11 repelling beads joined by 10 springs into a tree

Classical beads a to k move in three dimensions. Each of the springs ab, bc, cd, de, dh, ef, fg, hi, hj, hk has the energy r²/2, and each of the 55 pairs of beads adds 1/r, r being their distance. Springs can cross. Enclose the lowest energy E₀.

Bounds are rounded outwards (lower ones down, upper ones up), the best c down, and energies in other dimensions up. Unless stated otherwise, gaps come from the printed bounds.

For any w > 0, 1/r ≥ m(w) − wr²/2 with m = (3/2)w^(1/3), and equality at w = 1/r³. Giving each pair a weight w leaves Σ m(w) plus a quadratic form in the positions, with the matrix Ω = L − L(w), where L is the springs' graph Laplacian and L(w) that of the weights. So Ω ⪰ 0 proves E₀ ≥ Σ m(w).

Equal weights. The degrees are 1, 2, 2, 3, 2, 2, 1, 4, 1, 1, 1, and det(λ − L) = λ(λ − 1)³(λ³ − 5λ² + 6λ − 1)(λ⁴ − 12λ³ + 47λ² − 63λ + 11). Its lowest nonzero root, 0.1981, must cover the eigenvalue 11w of L(w), so w = 0.018 (rounded down) and E₀ ≥ 21.62.

Paths. There are 10, 13, 12, 11, 8, 1 pairs at graph distances D = 1, 2, 3, 4, 5, 6. Try w = c/D³. By Cauchy–Schwarz a pair's r² is at most D times the sum of r² along a shortest path, so it loads each spring there by c/D², shared equally among such paths. The loads, divided by c, are
dh: 1 + 5/4 + 8/9 + 8/16 + 6/25 = 3.8789
cd de: 1 + 3/4 + 7/9 + 7/16 + 5/25 + 1/36 = 3.1931
bc ef: 1 + 2/4 + 3/9 + 6/16 + 5/25 + 1/36 = 2.4361
hi hj hk: 1 + 3/4 + 2/9 + 2/16 + 2/25 = 2.1772
ab fg: 1 + 1/4 + 1/9 + 2/16 + 4/25 + 1/36 = 1.6739
Loads up to 1 keep Ω ⪰ 0, so c ≈ 0.2578. The unrounded c gives m ≈ 0.9547, 0.4773, 0.3182, 0.2387, 0.1909, 0.1591 and E₀ ≥ 23.88. Testing Ω directly allows c = 0.3795, for 27.16.

Free weights. E is convex in the Gram matrix of the beads, so its minimum in 10 dimensions is easy to find, and its unrounded distances give the best w, here rounded down.
pairs | D | r | w | m | r in 3D
ab fg | 1 | 1.160 | 0.641 | 1.29333 | 1.16
bc ef | 1 | 1.361 | 0.396 | 1.10151 | 1.36
cd de | 1 | 1.550 | 0.268 | 0.96710 | 1.55
dh | 1 | 1.779 | 0.177 | 0.84220 | 1.79
hi hj hk | 1 | 1.298 | 0.457 | 1.15539 | 1.30
ac eg | 2 | 2.521 | 0.0624 | 0.59496 | 2.52
bd df | 2 | 2.912 | 0.0405 | 0.51512 | 2.91
ce | 2 | 2.552 | 0.0601 | 0.58756 | 2.53
ch eh | 2 | 2.950 | 0.0389 | 0.50825 | 2.97
di dj dk | 2 | 2.696 | 0.051 | 0.55626 | 2.70–2.75
ij ik jk | 2 | 1.915 | 0.142 | 0.78257 | 1.87–1.95
ad dg | 3 | 4.071 | 0.0148 | 0.36828 | 4.07
be cf | 3 | 3.753 | 0.0189 | 0.39956 | 3.72
bh fh | 3 | 4.186 | 0.0136 | 0.35804 | 4.21
ci cj ck ei ej ek | 3 | 3.742 | 0.019 | 0.40026 | 3.44–4.14
ae cg | 4 | 4.844 | 0.00879 | 0.30957 | 4.81
ah gh | 4 | 5.288 | 0.00676 | 0.28362 | 5.31
bf | 4 | 4.794 | 0.00907 | 0.31282 | 4.75
bi bj bk fi fj fk | 4 | 4.887 | 0.00857 | 0.30696 | 4.42–5.44
af bg | 5 | 5.787 | 0.00515 | 0.25904 | 5.73
ai aj ak gi gj gk | 5 | 5.933 | 0.00478 | 0.25268 | 5.39–6.56
ag | 6 | 6.706 | 0.00331 | 0.22355 | 6.64
Ω has the diagonal 0.243, 0.85, 1.09, 2.023, 1.09, 0.85, 0.243, 2.333, 0.143, 0.143, 0.143, and exact elimination finds only the positive pivots 0.243, 0.321, 0.256, 0.432, 0.531, 0.384, 0.0006, 0.02, 0.0009, 0.0007. So E₀ ≥ 29.124. Weights of 14 digits (0.01 s) give 29.136, and with the best of 150 descents in 3D,
29.136 ≤ E₀ ≤ 29.167.

Relative to the upper bound, the gap is 26% with equal weights, 18% with paths, 6.9% with the best c and 0.11% with free weights. The relaxed optimum spans 4 dimensions (numerically), with Σx² = 39.0, 37.2, 1.83, 1.83 along its principal axes. The trial has Σx² = 40.1, 38.2, 1.90. Of the gap, from unrounded values, 0.4% is the quadratic form Ω, and the tangents lose 99.6%, led by the rows of ci (35.9%), bi (33.4%) and ai (24.8%). The best energies found in 1D (41.118) and in 2D (29.368) obey the same bound.